Raising a lower bound a few operators at a time: two C–H σ bonds of the cation C[NH2+]F with its C–H6 bond stretched to 1.45 Å

The cation CH₅FN⁺ (SMILES C[NH2+]F), with its C–H6 bond stretched from 1.09 to 1.45 Å. Bond lengths in Å: C–H5 1.09. We keep 4 electrons in 4 localized RHF/cc-pVDZ orbitals, and freeze the other 22. Filled in the mean field: 1 = σ(C–H5), 2 = σ(C–H6). Empty: 3 = σ*(C–H6), 4 = σ*(C–H5).

Let a_p and b_p remove an up and a down electron from orbital p, and E_pq = a_p†a_q + b_p†b_q. Then H = Σ h_pq E_pq + ½ Σ (pq|rs) (E_pq E_rs − δ_qr E_ps) is defined by these rounded integrals, with h_pq = h_qp and (pq|rs) = (qp|rs) = (rs|pq). Any others are set to zero. That can drop small repulsion integrals. With that and the rounding, this H is only a model of the active space. Energies are in millihartree.
h11 = −2400, h22 = −2128, h33 = −1621, h44 = −1489, h12 = −119, h13 = −47, h14 = −157, h23 = −209, h24 = −46, h34 = −30
(11|11) = 712, (11|22) = 385, (11|33) = 386, (11|44) = 640, (22|22) = 585, (22|33) = 557, (22|44) = 378, (33|33) = 580, (33|44) = 379, (44|44) = 634
(12|12) = 17, (13|13) = 19, (14|14) = 152, (23|23) = 157, (24|24) = 16, (34|34) = 17
(11|12) = 10, (11|13) = 4, (11|14) = 9, (11|23) = 107, (11|24) = 26, (11|34) = 7, (22|12) = 25, (22|13) = 25, (22|14) = 80, (22|23) = 11, (22|24) = 5, (22|34) = 5, (33|12) = 18, (33|13) = 20, (33|14) = 85, (33|23) = −17, (33|24) = 3, (44|12) = 5, (44|14) = −16, (44|23) = 106, (44|24) = 20, (44|34) = 2
(12|13) = 17, (12|14) = 10, (12|23) = 6, (12|24) = 13, (12|34) = 13, (13|14) = 6, (13|24) = 13, (13|34) = 15, (14|23) = 42, (14|24) = −7, (14|34) = −5, (23|24) = 2, (23|34) = −3, (24|34) = 15

E₀ is the lowest energy of this finite-basis H for 4 electrons with total spin 0. ⟨H⟩ is linear in the moments γ_pq = ⟨E_pq⟩ and Γ(pq|rs) = ⟨E_pq E_rs⟩ − δ_qr γ_ps, the spin-free one- and two-electron reduced density matrices (RDMs). As H is real, we can take the state to be real, with γ_pq = γ_qp and Γ(pq|rs) = Γ(rs|pq) = Γ(qp|sr). Minimizing ⟨H⟩ over all values of the moments that meet a chosen set of necessary conditions is a semidefinite program, and gives a lower bound (the variational 2-RDM method, or bootstrap).

Our operators are the excitations E_pq, the triplet excitations M_pq = √6 b_p†a_q, the singlet pairs S_pq = b_q a_p + b_p a_q, the triplet pairs T_pq = √6 a_q a_p, the hole pairs S† and T†, and c_p = √2 a_p and c†. The square roots only clear fractions. Averaging a state over all directions of its spin leaves γ and Γ unchanged, so we always do so, for trial states too. Then γ and Γ determine the averages of our operators' products. Normal ordering gives
⟨E_pq†E_rs⟩ = δ_pr γ_qs + Γ(qp|rs)
⟨M_pq†M_rs⟩ = 3δ_pr γ_qs − Γ(qp|rs) − 2Γ(qs|rp)
⟨S_pq†S_rs⟩ = Γ(pr|qs) + Γ(ps|qr)
⟨T_pq†T_rs⟩ = Γ(pr|qs) − Γ(ps|qr)
For holes, add 2δ_pq w_rs + 2δ_rs w_pq − δ_ps w_rq − δ_rq w_ps to each Γ(pq|rs), where w = δ − γ.

The N-representability conditions that we impose are:
- Sum rules, two for the number of electrons and one for the total spin: Σ γ_pp = 4, Σ_r Γ(pq|rr) = 3γ_pq and Σ_r Γ(pr|rq) = 0.
- Box bounds: 0 ≤ γ_pp ≤ 2, 0 ≤ Γ(pp|qq) ≤ 4, and any other γ is within ±1 and Γ within ±2.
- ⟨A†A⟩ ≥ 0 for each single operator A above.
- The square O†O has ⟨O†O⟩ ≥ 0 for every real combination O of the operators in a chosen basis, so that their moment matrix ⟨A†B⟩ is positive semidefinite. It has a block for each type of operator, and the constant 1 counts as type E. Complete blocks give the P (S, T), Q (S†, T†) and G (E, M) conditions.

This H is small enough to diagonalize, so we do that first. To make a trial state, we take the main kets of the exact lowest state, and optimize and round their amplitudes. This trial state, which we don't normalize, gives an upper bound. In its kets, pq creates the singlet pair a_p†b_q† + a_q†b_p†, and pp creates a_p†b_p†.
ψ = 100|11 22⟩ − 15|11 33⟩ − 9|22 44⟩ − 2|14 23⟩ − |12 44⟩ − |13 24⟩ + |33 44⟩
Its energy is U ≈ −6292.717, and its correlation energy, counted from its first ket, is 40. The orbitals hold 1.98, 1.95, 0.04 and 0.02 electrons, each rounded separately. By the gap we mean U minus the lower bound, and by a gain or loss a rise or fall of the lower bound. We also solve with complete blocks beforehand, and use that bound and E₀ to judge our progress and decide when to stop.

We start with the operators that come nearest to annihilating ψ, those whose ⟨A†A⟩ in ψ is under 0.2 times its average over all states with this number and spin:
Block E: all but the constant, E11, E22, E31, E32, E41 and E42
Block M: all but M31, M32, M41 and M42
Block S: all but S11, S12 and S22
Block S†: all but S33†, S34† and S44†
Block T: all but T12
Block T†: all but T34†
Block c: c3, c4
Block c†: c1†, c2†
The bound is then −7229.

At each step we look for single operators or small groups that would rule out the current minimizer, and shortlist them, mainly by cheap estimates that use ψ. We try each candidate by solving again, and keep the one that raises the bound most per operator. Those that we show or work through are picked afterwards: the winner, and a sample that favours large gains and violations. Choices are made before rounding, and ties or very near ties are broken arbitrarily. Gains, losses and computed bounds follow from the rounded gaps, so a very small gain or loss shows as zero. Moments, matrix entries, weights and other diagnostics are each rounded from unrounded values, so they can disagree in the last digits, or show as zero when small. Numbers are computed in floating point unless they are called proved. Proved bounds are rounded outwards, and the windows between them come from the printed numbers, as do percentages. By the minimizer we mean the optimal moments, taken near their analytic centre if they aren't unique.

The dual solution is a certificate: it writes ⟨H⟩ as the bound plus nonnegative terms, such as weighted squares. A term's slack is its value in ψ, so the slacks add up to the gap and show where the bound, or ψ, falls short. In a tight certificate, an operator's square can therefore have a large weight only if the operator nearly annihilates ψ. A certificate's split into squares isn't unique, so squares that we quote in different places can come from different splits.

Step 1. The gap is 936. We try 26 candidates, and show 8.
Slack in each block or other part of the certificate, leaving out any that rounds to zero: box bounds 902, single operators 13, E 3, M 6, S 4, S† 4, T 1, T† 1, c 1, c† 1.
(a) The minimizer has γ14 = 1 (0.00 in ψ; coefficient −314 in ⟨H⟩, counting every term with this moment). For A = T13† and B = T34†,
⟨A†A⟩ = 6 − 3γ11 − 3γ33 + Γ(11|33) − Γ(13|31) = 0
⟨A†B⟩ = 3γ14 + Γ(13|34) − Γ(14|33) = 3, ⟨B†B⟩ = 6 − 3γ33 − 3γ44 + Γ(33|44) − Γ(34|43) = 6
So O = A − 0.4B has ⟨O†O⟩ = −1.4, against 1.0 in ψ.
Adding T34† would constrain Γ(14|23), Γ(13|24), γ23, γ14 and 2 more, whose box-bound terms have slack 163 + 52 + 1 + 1 + 2 = 219. It gains 8. The new minimizer satisfies this square mainly by moving γ14 from 1 to 0.00.
(b) The minimizer has Γ(13|14) = −2 (0.00 in ψ; coefficient 12 in ⟨H⟩) and Γ(14|14) = −2 (−0.18 in ψ; coefficient 152 in ⟨H⟩). For A = M13, B = M14 and C = M41,
⟨A†A⟩ = 3γ33 − 2Γ(11|33) − Γ(13|31) = 0
⟨A†B⟩ = 3γ34 − 2Γ(11|34) − Γ(13|41) = 0, ⟨B†B⟩ = 3γ44 − 2Γ(11|44) − Γ(14|41) = 0
⟨A†C⟩ = −3Γ(13|14) = 6, ⟨B†C⟩ = −3Γ(14|14) = 6, ⟨C†C⟩ = 3γ11 − 2Γ(11|44) − Γ(14|41) = 6
So O = A + B − C has ⟨O†O⟩ = −18, against 4.9 in ψ.
Adding M41 would constrain Γ(14|14), Γ(14|23), Γ(13|24), Γ(14|24) and 5 more, whose box-bound terms have slack 277 + 163 + 52 + 28 + 28 = 548. It gains 420.
(c) The minimizer has Γ(14|23) = −2 (−0.06 in ψ; coefficient 84 in ⟨H⟩), Γ(23|23) = −2 (−0.29 in ψ; coefficient 157 in ⟨H⟩), γ22 = 2, γ33 = 0, γ44 = 0, Γ(14|32) = 0, Γ(14|41) = 0 and Γ(23|32) = 0. For O = E14 + E23 + E32,
⟨O†O⟩ = [γ44 + Γ(14|41)] + [γ33 + Γ(23|32)] + [γ22 + Γ(23|32)] + 2Γ(14|32) + 2Γ(14|23) + 2Γ(23|23) = 0.00 + 0.00 + 2.00 + 0.00 − 4.00 − 4.00 = −6.00, against 1.3 in ψ.
Adding E32 would constrain Γ(23|23), Γ(14|23), Γ(23|24), γ23 and γ24, whose box-bound terms have slack 268 + 163 + 8 + 1 + 1 = 441. It gains 452.
Gains from other candidates: E41 → 497; M42 → 253; S44† → 352; c1 and c2 → 8; c3† and c4† → 8.
We keep E41, which moves an electron from σ(C–H5) to σ*(C–H5). To see why E14 and E41 go together, note that E14|22 44⟩ = E41|11 22⟩. These kets have amplitudes −9 and 100 in ψ, so they cancel in E14 + 0.09 E41. Its square averages to 0.0020 in ψ, against 0.018 for E14 alone. The new certificate has E41 in the square of E14 + 0.55 E23 + 0.22 E41 − 0.09 E24 + …, with weight 352, and its cross terms with E41 supply all of the coefficient 152 of Γ(14|14) in ⟨H⟩.

Step 2. The gap is 439. We try 20 candidates.
Terms with most slack, taking at most one from each block: 157(2 + Γ(23|23)) has 268.
The off-diagonal moments that lower the minimizer's energy most, relative to ψ, are γ23 = 1 (0.00 in ψ; coefficient −418 in ⟨H⟩), Γ(23|23) = −2 (−0.29 in ψ; coefficient 157 in ⟨H⟩) and Γ(13|24) = −2 (0.00 in ψ; coefficient 26 in ⟨H⟩).
As a check, we then solve for each operator not yet in block E, with these gains: the constant → 2; E11 → 2; E22 → 2; E31 → 89; E32 → 287; E42 → 92.
And for each not yet in block M: M31 → 92; M32 → 319; M41 → 49; M42 → 94.
And for each not yet in block S: S11 → 44; S12 → 54; S22 → 310.
And for each not yet in block S†: S33† → 308; S34† → 62; S44† → 39.
And for each not yet in block T: T12 → 40.
And for each not yet in block T†: T34† → 40.
And for each not yet in block c: c1 → 0; c2 → 2.
And for each not yet in block c†: c3† → 2; c4† → 0.
The best of these is also the best of our candidates. We keep M32, which moves an electron from σ(C–H6) to σ*(C–H6) and flips its spin. Note that M23|11 33⟩ = −M32|11 22⟩. These kets have amplitudes −15 and 100 in ψ, so they cancel in M23 − 0.15 M32. Its square averages to 0.0007 in ψ, against 0.13 for M23 alone. The new certificate has M32 in the square of M23 − 0.27 M32 + 0.25 M14 − 0.12 M21 + …, with weight 98, and its cross terms with M32 supply all of the coefficient 157 of Γ(23|23) in ⟨H⟩.

In tables, O combines the new operators, and perhaps some already in the basis, so that its square has a negative average at the minimizer.

Step 3. The gap is 120.1. We try 14 candidates, and show 10.
Off the diagonal, the energy is lowered most by Γ(13|13) = −2 (0.00 in ψ; coefficient 19 in ⟨H⟩), Γ(14|14) = −0.41 (−0.18 in ψ; coefficient 152 in ⟨H⟩) and Γ(24|24) = −2 (0.00 in ψ; coefficient 16 in ⟨H⟩).
The minimizer has Γ(13|13) = −2 (0.00 in ψ; coefficient 19 in ⟨H⟩), γ11 = 1.91, γ33 = 0.09, Γ(11|11) = 1.83 and Γ(33|33) = 0.00. For O = S11† + 0.6 S33†,
⟨O†O⟩ = [4 − 4γ11 + 2Γ(11|11)] + 0.36[4 − 4γ33 + 2Γ(33|33)] + 2.4Γ(13|13) = 0.02 + 1.31 − 4.80 = −3.47, against 1.4 in ψ.
Adding S33† would constrain Γ(13|13), whose box-bound term has slack 38. It gains 52.5.
Other candidates:
add | O | ⟨O†O⟩ | in ψ | gain
E31 | E13 + 0.6 E31 | −1.7 | 0.70 | 42.5
E32 | E14 + E23 + 0.4 E32 + 0.4 E41 | −0.32 | 0.26 | 20.3
E42 | E24 + 0.6 E42 | −1.7 | 0.70 | 37.0
M31 | M13 − 0.6 M31 | −5.2 | 2.1 | 54.6
M42 | M24 − 0.6 M42 | −5.2 | 2.1 | 48.1
S11 | S33 + 0.6 S11 | −3.5 | 1.5 | 53.6
S12 | S34 + 0.4 S12 | −0.16 | 0.27 | 9.3
S22 | S44 + 0.6 S22 | −3.5 | 1.4 | 46.2
S44† | S22† + 0.6 S44† | −3.5 | 1.5 | 49.7
We keep M31, which moves an electron from σ(C–H5) to σ*(C–H6) and flips its spin. The new certificate has M31 in the square of M24 + 0.26 M13 − 0.21 M34 − 0.12 M31 + …, with weight 97, and its cross terms with M31 supply all of the coefficient 19 of Γ(13|13) in ⟨H⟩.

Step 4. The gap is 65.5. We try 16 candidates, and show 5.
Terms with most slack: 16(2 + Γ(24|24)) has 32; the square of E14 + 0.23 E41 + 0.23 E23 − 0.11 E44 + … with weight 329 has 15.
(a) The minimizer has Γ(24|24) = −2 (0.00 in ψ; coefficient 16 in ⟨H⟩), γ22 = 1.93, γ44 = 0.05 and Γ(24|42) = −0.05. For O = E24 + 0.6 E42,
⟨O†O⟩ = [γ44 + Γ(24|42)] + 0.36[γ22 + Γ(24|42)] + 1.2Γ(24|24) = 0.00 + 0.68 − 2.40 = −1.72, against 0.70 in ψ.
Adding E42 would constrain Γ(24|24), whose box-bound term has slack 32. It gains 31.0.
(b) The minimizer has Γ(22|22) = 1.92 and Γ(44|44) = 0.00. For O = S44 + 0.6 S22,
⟨O†O⟩ = 2Γ(44|44) + 0.72Γ(22|22) + 2.4Γ(24|24) = 0.00 + 1.38 − 4.80 = −3.42, against 1.4 in ψ.
Adding S22 would constrain Γ(24|24), whose box-bound term has slack 32. It gains 34.8.
(c) For O = S22† + 0.6 S44†,
⟨O†O⟩ = [4 − 4γ22 + 2Γ(22|22)] + 0.36[4 − 4γ44 + 2Γ(44|44)] + 2.4Γ(24|24) = 0.12 + 1.37 − 4.80 = −3.31, against 1.5 in ψ.
Adding S44† would constrain Γ(24|24), whose box-bound term has slack 32. It gains 43.3.
Gains from other candidates: M42 → 34.2; S11 → 8.1.
We keep S44†, which puts a singlet pair into σ*(C–H5). Note that S11†|22 44⟩ = S44†|11 22⟩. These kets have amplitudes −9 and 100 in ψ, so they cancel in S11† + 0.09 S44†. Its square averages to 0.00005 in ψ, against 0.032 for S11† alone. The new certificate has S44† in the square of S11† + 0.2 S22† − 0.17 S14† + 0.13 S44† + …, with weight 152, and its cross terms with S44† supply all of the coefficient 16 of Γ(24|24) in ⟨H⟩.

Step 5. The gap is 22.20. We try 15 candidates, and show 7.
Slack by part: E 8.4, M 11.0, S 0.7, S† 1.7, T 0.2, T† 0.2.
Terms with most slack: the square of E14 + 0.48 E23 − 0.28 E44 + 0.19 E41 + … with weight 180 has 7; the square of M24 + 0.27 M13 − 0.21 M34 − 0.11 M23 + … with weight 121 has 5.
(a) The minimizer has Γ(14|23) = −0.31 (−0.06 in ψ; coefficient 84 in ⟨H⟩). For A = E14, B = E23, C = E32 and D = E41,
⟨A†A⟩ = γ44 + Γ(14|41) = 0.03
⟨A†B⟩ = Γ(14|32) = 0.025, ⟨B†B⟩ = γ33 + Γ(23|32) = 0.07
⟨A†C⟩ = Γ(14|23) = −0.31, ⟨B†C⟩ = Γ(23|23) = −0.37, ⟨C†C⟩ = γ22 + Γ(23|32) = 1.93
⟨A†D⟩ = Γ(14|14) = −0.22, ⟨B†D⟩ = Γ(14|23) = −0.31, ⟨C†D⟩ = Γ(14|32) = 0.02, ⟨D†D⟩ = γ11 + Γ(14|41) = 1.97
So O = A + B + 0.3C + 0.3D has ⟨O†O⟩ = −0.22, against 0.10 in ψ.
Adding E32 gains 8.46.
(b) The minimizer has Γ(24|24) = −0.23 (0.00 in ψ; coefficient 16 in ⟨H⟩), Γ(23|23) = −0.366 (−0.29 in ψ; coefficient 157 in ⟨H⟩), Γ(22|22) = 1.925 (1.953 in ψ), γ22 = 1.928, γ33 = 0.07, γ44 = 0.03, Γ(33|33) = 0.06, Γ(34|34) = −0.01 and Γ(44|44) = 0.02. For O = S22† + 0.2 S33† + 0.1 S44†,
⟨O†O⟩ = [4 − 4γ22 + 2Γ(22|22)] + 0.04[4 − 4γ33 + 2Γ(33|33)] + 0.01[4 − 4γ44 + 2Γ(44|44)] + 0.8Γ(23|23) + 0.4Γ(24|24) + 0.08Γ(34|34) = 0.138 + 0.154 + 0.039 − 0.293 − 0.092 − 0.001 = −0.055, against 0.050 in ψ.
Adding S33† gains 1.88.
Gains from other candidates: E42 → 0.39; M42 → 2.62; S12 → 0.05; S22 → 2.22; S34† → 0.30.
We keep E32, which moves an electron from σ(C–H6) to σ*(C–H6). Note that E23|11 33⟩ = E32|11 22⟩. These kets have amplitudes −15 and 100 in ψ, so they cancel in E23 + 0.15 E32. Its square averages to 0.0018 in ψ, against 0.046 for E23 alone.

Step 6. The gap is 13.74. We try 15 candidates, and show 7.
Slack by part: E 3.4, M 6.3, S 0.9, S† 2.9, T 0.1, T† 0.1.
(a) The minimizer has Γ(13|24) = −0.17 (0.00 in ψ; coefficient 26 in ⟨H⟩) and Γ(14|14) = −0.25 (−0.18 in ψ; coefficient 152 in ⟨H⟩). For A = M14, B = M23, C = M32 and D = M41,
⟨A†A⟩ = 3γ44 − 2Γ(11|44) − Γ(14|41) = 0.10
⟨A†B⟩ = −2Γ(12|34) − Γ(14|32) = 0.055, ⟨B†B⟩ = 3γ33 − 2Γ(22|33) − Γ(23|32) = 0.17
⟨A†C⟩ = −2Γ(13|24) − Γ(14|23) = 0.42, ⟨B†C⟩ = −3Γ(23|23) = 0.97, ⟨C†C⟩ = 3γ22 − 2Γ(22|33) − Γ(23|32) = 5.83
⟨A†D⟩ = −3Γ(14|14) = 0.75, ⟨B†D⟩ = −2Γ(13|24) − Γ(14|23) = 0.42, ⟨C†D⟩ = −2Γ(12|34) − Γ(14|32) = 0.05, ⟨D†D⟩ = 3γ11 − 2Γ(11|44) − Γ(14|41) = 5.89
So O = A + B − 0.2C − 0.2D has ⟨O†O⟩ = −0.17, against 0.071 in ψ.
Adding M41 gains 2.02.
(b) The minimizer has Γ(14|14) = −0.25 (−0.18 in ψ; coefficient 152 in ⟨H⟩), Γ(44|44) = 0.008 (0.016 in ψ) and Γ(11|11) = 1.96. For O = S44 + 0.1 S11,
⟨O†O⟩ = 2Γ(44|44) + 0.02Γ(11|11) + 0.4Γ(14|14) = 0.016 + 0.039 − 0.100 = −0.045, against 0.0013 in ψ.
Adding S11 gains 5.24.
(c) The minimizer has Γ(11|22) = 3.83 (3.88 in ψ) and Γ(13|24) = −0.17 (0.00 in ψ; coefficient 26 in ⟨H⟩). For A = S12† and B = S34†,
⟨A†A⟩ = 2 − γ11 − γ22 + Γ(11|22) + Γ(12|21) = 0.013
⟨A†B⟩ = Γ(13|24) + Γ(14|23) = −0.24, ⟨B†B⟩ = 2 − γ33 − γ44 + Γ(33|44) + Γ(34|43) = 1.97
So O = A + 0.1B has ⟨O†O⟩ = −0.015, against 0.010 in ψ.
Adding S34† gains 0.53.
Gains from other candidates: E11 and E22 → 4.43; M42 → 1.63; S22 → 3.79; S33† → 1.40.
We keep S11, which takes a singlet pair from σ(C–H5). Note that S44|22 44⟩ = S11|11 22⟩. These kets have amplitudes −9 and 100 in ψ, so they cancel in S44 + 0.09 S11. Its square averages to 0.00082 in ψ, against 0.033 for S44 alone. The new certificate has S11 in the square of S44 − 0.5 S14 + 0.13 S33 + 0.1 S11 + …, with weight 137, and its cross terms with S11 supply 53 of the coefficient 152 of Γ(14|14) in ⟨H⟩.

Step 7. The gap is 8.50. We try 13 candidates, and show 8.
Terms with most slack: the square of E12 − 0.78 E34 + 0.78 E23 − 0.7 E21 + … with weight 67 has 2.3; the square of M23 − 0.47 M24 − 0.44 M13 + 0.37 M12 + … with weight 53 has 1.4.
(a) The minimizer has Γ(13|24) = −0.11 (0.00 in ψ; coefficient 26 in ⟨H⟩) and Γ(11|22) = 3.855 (3.877 in ψ). For A = S12†, B = S11† and C = S34†,
⟨A†A⟩ = 2 − γ11 − γ22 + Γ(11|22) + Γ(12|21) = 0.019
⟨A†B⟩ = −2γ12 + 2Γ(11|12) = −0.009, ⟨B†B⟩ = 4 − 4γ11 + 2Γ(11|11) = 0.036
⟨A†C⟩ = Γ(13|24) + Γ(14|23) = −0.211, ⟨B†C⟩ = 2Γ(13|14) = −0.08, ⟨C†C⟩ = 2 − γ33 − γ44 + Γ(33|44) + Γ(34|43) = 1.94
So O = A + 0.4B + 0.1C has ⟨O†O⟩ = −0.012, against 0.012 in ψ.
Adding S34† gains 0.22.
(b) The minimizer has Γ(23|23) = −0.316 (−0.292 in ψ; coefficient 157 in ⟨H⟩) and Γ(13|24) = −0.11 (0.00 in ψ; coefficient 26 in ⟨H⟩). For A = M23, B = M32 and C = M41,
⟨A†A⟩ = 3γ33 − 2Γ(22|33) − Γ(23|32) = 0.1636
⟨A†B⟩ = −3Γ(23|23) = 0.947, ⟨B†B⟩ = 3γ22 − 2Γ(22|33) − Γ(23|32) = 5.83
⟨A†C⟩ = −2Γ(13|24) − Γ(14|23) = 0.320, ⟨B†C⟩ = −2Γ(12|34) − Γ(14|32) = 0.03, ⟨C†C⟩ = 3γ11 − 2Γ(11|44) − Γ(14|41) = 5.92
So O = A − 0.16B − 0.05C has ⟨O†O⟩ = −0.0069, against 0.011 in ψ.
Adding M41 gains 1.32.
(c) The minimizer has Γ(24|24) = −0.23 (0.00 in ψ; coefficient 16 in ⟨H⟩), γ22 = 1.94, γ44 = 0.025, Γ(22|44) = 0.036 and Γ(24|42) = −0.019. For O = M24 − 0.1 M42,
⟨O†O⟩ = [3γ44 − 2Γ(22|44) − Γ(24|42)] + 0.01[3γ22 − 2Γ(22|44) − Γ(24|42)] + 0.6Γ(24|24) = 0.022 + 0.058 − 0.138 = −0.058, against 0.062 in ψ.
Adding M42 gains 2.04.
Gains from other candidates: E31 → 0.12; E42 → 1.22; S12 → 0.47; S22 → 2.58; S33† → 1.63.
We keep S22, which takes a singlet pair from σ(C–H6). The new certificate has S22 in the square of S33 − 0.73 S23 + 0.31 S44 + 0.15 S22 + …, with weight 60, and its cross terms with S22 supply 36 of the coefficient 157 of Γ(23|23) in ⟨H⟩.

Step 8. The gap is 5.92. We try 13 candidates, and show 6.
Terms with most slack: the square of E34 + 0.62 E21 − 0.54 E23 − 0.41 E12 + … with weight 78 has 1.8; the square of M23 + 0.37 M22 + 0.36 M14 − 0.18 M32 + … with weight 73 has 1.2; the square of S14† + 0.53 S23† − 0.18 S11† + 0.14 S24† + … with weight 148 has 0.5.
(a) The minimizer has Γ(22|22) = 1.945 (1.953 in ψ) and Γ(13|13) = −0.04 (0.00 in ψ; coefficient 19 in ⟨H⟩). For A = S22†, B = S11† and C = S33†,
⟨A†A⟩ = 4 − 4γ22 + 2Γ(22|22) = 0.086
⟨A†B⟩ = 2Γ(12|12) = −0.007, ⟨B†B⟩ = 4 − 4γ11 + 2Γ(11|11) = 0.04
⟨A†C⟩ = 2Γ(23|23) = −0.592, ⟨B†C⟩ = 2Γ(13|13) = −0.08, ⟨C†C⟩ = 4 − 4γ33 + 2Γ(33|33) = 3.89
So O = A + 0.4B + 0.16C has ⟨O†O⟩ = −0.013, against 0.0056 in ψ.
Adding S33† gains 0.61.
(b) The minimizer has Γ(13|24) = −0.14 (0.00 in ψ; coefficient 26 in ⟨H⟩). For A = M14, B = M23, C = M32 and D = M41,
⟨A†A⟩ = 3γ44 − 2Γ(11|44) − Γ(14|41) = 0.072
⟨A†B⟩ = −2Γ(12|34) − Γ(14|32) = 0.036, ⟨B†B⟩ = 3γ33 − 2Γ(22|33) − Γ(23|32) = 0.147
⟨A†C⟩ = −2Γ(13|24) − Γ(14|23) = 0.37, ⟨B†C⟩ = −3Γ(23|23) = 0.89, ⟨C†C⟩ = 3γ22 − 2Γ(22|33) − Γ(23|32) = 5.85
⟨A†D⟩ = −3Γ(14|14) = 0.59, ⟨B†D⟩ = −2Γ(13|24) − Γ(14|23) = 0.37, ⟨C†D⟩ = −2Γ(12|34) − Γ(14|32) = 0.04, ⟨D†D⟩ = 3γ11 − 2Γ(11|44) − Γ(14|41) = 5.92
So O = A + B − 0.2C − 0.2D has ⟨O†O⟩ = −0.12, against 0.071 in ψ.
Adding M41 gains 1.98.
Gains from other candidates: E11 and E22 → 0.82; E31 → 0.08; S12 → 0.91; S34† → 0.40.
We keep M41, which moves an electron from σ(C–H5) to σ*(C–H5) and flips its spin.

Step 9. The gap is 3.94. We try 14 candidates, and show 7.
Slack by part: E 1.71, M 0.74, S 0.61, S† 0.38, T 0.25, T† 0.25.
Terms with most slack: the square of E34 + 0.54 E21 − 0.48 E12 − 0.42 E23 + … with weight 55 has 1.3; the square of S33 − 0.68 S23 + 0.34 S34 + 0.24 S44 + … with weight 72 has 0.39.
add | O | ⟨O†O⟩ | in ψ | gain
1, E22 | E22 + E33 − 0.8 E23 − 0.1 E32 − 2 | −0.011 | 0.0021 | 1.12
E11, E22 | E11 − E22 + E44 − 0.9 E33 | −0.028 | 0.0017 | 1.12
M42 | M24 + 0.8 M13 − 0.3 M12 − 0.06 M31 − 0.03 M42 | −0.0031 | 0.016 | 0.10
S12 | S44 − 0.5 S34 + 0.1 S11 − 0.06 S12 | −0.0030 | 0.0017 | 0.11
S33† | S22† + 0.5 S11† + 0.2 S33† | −0.019 | 0.018 | 0.81
T12 | T14 − 0.1 T24 + 0.01 T12 | −0.00052 | 0.0012 | 0.04
T34† | T23† + 0.1 T13† + 0.01 T34† | −0.00052 | 0.0012 | 0.04
We keep S33†, which puts a singlet pair into σ*(C–H6).

Step 10. The gap is 3.13. We try 13 candidates, and show 9.
(a) The minimizer has γ44 = 0.0199 (0.0174 in ψ). For A = E11, B = E44 and C = 1,
⟨A†A⟩ = γ11 + Γ(11|11) = 3.9576
⟨A†B⟩ = Γ(11|44) = 0.00168, ⟨B†B⟩ = γ44 + Γ(44|44) = 0.0375
⟨A†C⟩ = γ11 = 1.98007, ⟨B†C⟩ = γ44 = 0.01993, ⟨C†C⟩ = 1
So O = A + B − 2C has ⟨O†O⟩ = −0.0015, against 0.00019 in ψ.
Adding the constant and E11 gains 1.13, and separately they gain 0.05 and 0.05.
(b) The minimizer has Γ(13|24) = −0.04 (0.00 in ψ; coefficient 26 in ⟨H⟩) and Γ(14|23) = −0.084 (−0.059 in ψ; coefficient 84 in ⟨H⟩). For A = S34, B = S44, C = S12 and D = S11,
⟨A†A⟩ = Γ(33|44) + Γ(34|43) = 0.0060
⟨A†B⟩ = 2Γ(34|44) = 0.0008, ⟨B†B⟩ = 2Γ(44|44) = 0.0352
⟨A†C⟩ = Γ(13|24) + Γ(14|23) = −0.121, ⟨B†C⟩ = 2Γ(14|24) = 0.058, ⟨C†C⟩ = Γ(11|22) + Γ(12|21) = 1.94
⟨A†D⟩ = 2Γ(13|14) = −0.016, ⟨B†D⟩ = 2Γ(14|14) = −0.367, ⟨C†D⟩ = 2Γ(11|12) = 0.01, ⟨D†D⟩ = 2Γ(11|11) = 3.95
So O = A − 0.8B + 0.1C − 0.07D has ⟨O†O⟩ = −0.0065, against 0.0058 in ψ.
Adding S12 gains 0.30.
Gains from other candidates: E11 → 0.05; E11 and E22 → 1.13; E22 → 0.05; M42 → 0.16; S34† → 0.18; T12 → 0.03; T34† → 0.03.
We keep the constant and E11. The sum E11 + E44 counts the electrons in σ(C–H5) and σ*(C–H5) together, and that number fluctuates much less than its parts: its variance is 0.00019 in ψ, against 0.033 for E11 alone. The new certificate has E11 in the square of E11 + E44 − 0.35 E12 − 2 + …, with weight 329.

With 11 operators added, the bound is −6294.712 and the gap is 1.995. We stop here, because little is left to gain in this way.

Gains from completing one block: E → 0.187; M → 0.098; S → 0.065; S† → 0.039; T → 0.014; T† → 0.014.
Completing every block, which gives all of P, Q and G, would leave a gap of 1.764. Adding the T1 and T2 conditions as well, ⟨O†O + OO†⟩ ≥ 0 for every cubic O, would leave 0.664.

To see which of the first 9 choices still matter, we take each out of the final basis in turn:
operators | gain when added | loss if removed now
E41 | 497 | 9.16
M32 | 319 | 4.85
M31 | 54.6 | 0.058
S44† | 43.3 | 0.537
E32 | 8.46 | 16.26
S11 | 5.24 | 0.400
S22 | 2.58 | 0.675
M41 | 1.98 | 2.50
S33† | 0.81 | 0.825

Call an orbital full if it holds over 1.5 electrons in ψ, empty if under 0.5, and otherwise half-full. This is what the bound loses when a whole class of operators is taken out of the basis, leaving aside the constant and any linear operators:
block | takes electrons from | puts them into | operators | loss
E | full | full | 3 | 2.55
E | empty | full | 4 | 31.2
E | full | empty | 2 | 31.2
E | empty | empty | 4 | 2.59
M | full | full | 4 | 0.122
M | empty | full | 4 | 52.1
M | full | empty | 3 | 52.2
M | empty | empty | 4 | 0.164
S | full, full | – | 2 | 1.07
S | empty, full | – | 4 | 0.145
S | empty, empty | – | 3 | 1.08
S† | – | full, full | 3 | 1.43
S† | – | empty, full | 4 | 0.138
S† | – | empty, empty | 2 | 1.41
T | empty, full | – | 4 | 0.000
T | empty, empty | – | 1 | 0.000
T† | – | full, full | 1 | 0.000
T† | – | empty, full | 4 | 0.000

A cheaper search takes the candidate with the highest score per operator at each step, without trying the others. Let −v be the lowest eigenvalue that the candidate's block would have at the minimizer, and s the average in ψ of that eigenvector's square. To offset the factors √6, we divide the violations in blocks M, T and T† by 3 before comparing them. From the same start, each score picks up to 11 operators, and stops sooner if it finds no candidate that fits. These are its picks, and the gap after each:
By the violation v: S34† → 793; S44† → 446; S33† → 123.5; E32 → 17.45; E41 → 8.39; S22 → 5.46; S11 → 4.53; M32 and M41 → 2.994; S12 → 2.793; E11 → 2.753.
By the relative violation v/(v + s): S34† → 793; E32 → 406; M32 → 395; S12 → 368; S44† → 58.2; S22 → 54.4; M41 → 53.1; S33† → 11.82; S11 → 11.20; E41 → 2.793; T12 → 2.758.
By their product v²/(v + s): S34† → 793; S44† → 446; S33† → 123.5; E32 → 17.45; S22 → 13.32; E41 → 5.46; S11 → 4.53; M32 and M41 → 2.994; S12 → 2.793; M42 → 2.772.
The search above left 1.995 after 11 operators.

The sum-of-squares certificate for the conditions that we chose, rounded to rational numbers and verified in exact arithmetic, proves E₀ ≥ −6294.712. These are some of its main squares:
weight | operator | slack
412 | E14 + 0.13 E23 − 0.12 E44 + 0.23 + … | 0.17
323 | E11 + E44 − 0.35 E12 − 2 + … | 1.02
255 | E23 + 0.15 E32 + 0.11 E12 + 0.1 E24 + … | 0.17
101 | M14 − 0.3 M33 − 0.27 M22 − 0.16 M24 + … | 0.13
37 | M33 + 0.94 M23 + 0.81 M22 − 0.14 M32 + … | 0.14
35 | S33 + 0.45 S34 + 0.36 S44 + 0.16 S22 + … | 0.05
Since E14 puts an electron into the nearly full σ(C–H5), it nearly annihilates ψ, and its square averages to only 0.018 there.

With the trial state, we have proved −6294.712 ≤ E₀ ≤ −6292.716, a window of 1.996, or 5.0% of ψ's correlation energy. Our earlier diagonalization gave E₀ ≈ −6293.380, so the lower bound is off by 1.332 and the upper by 0.664.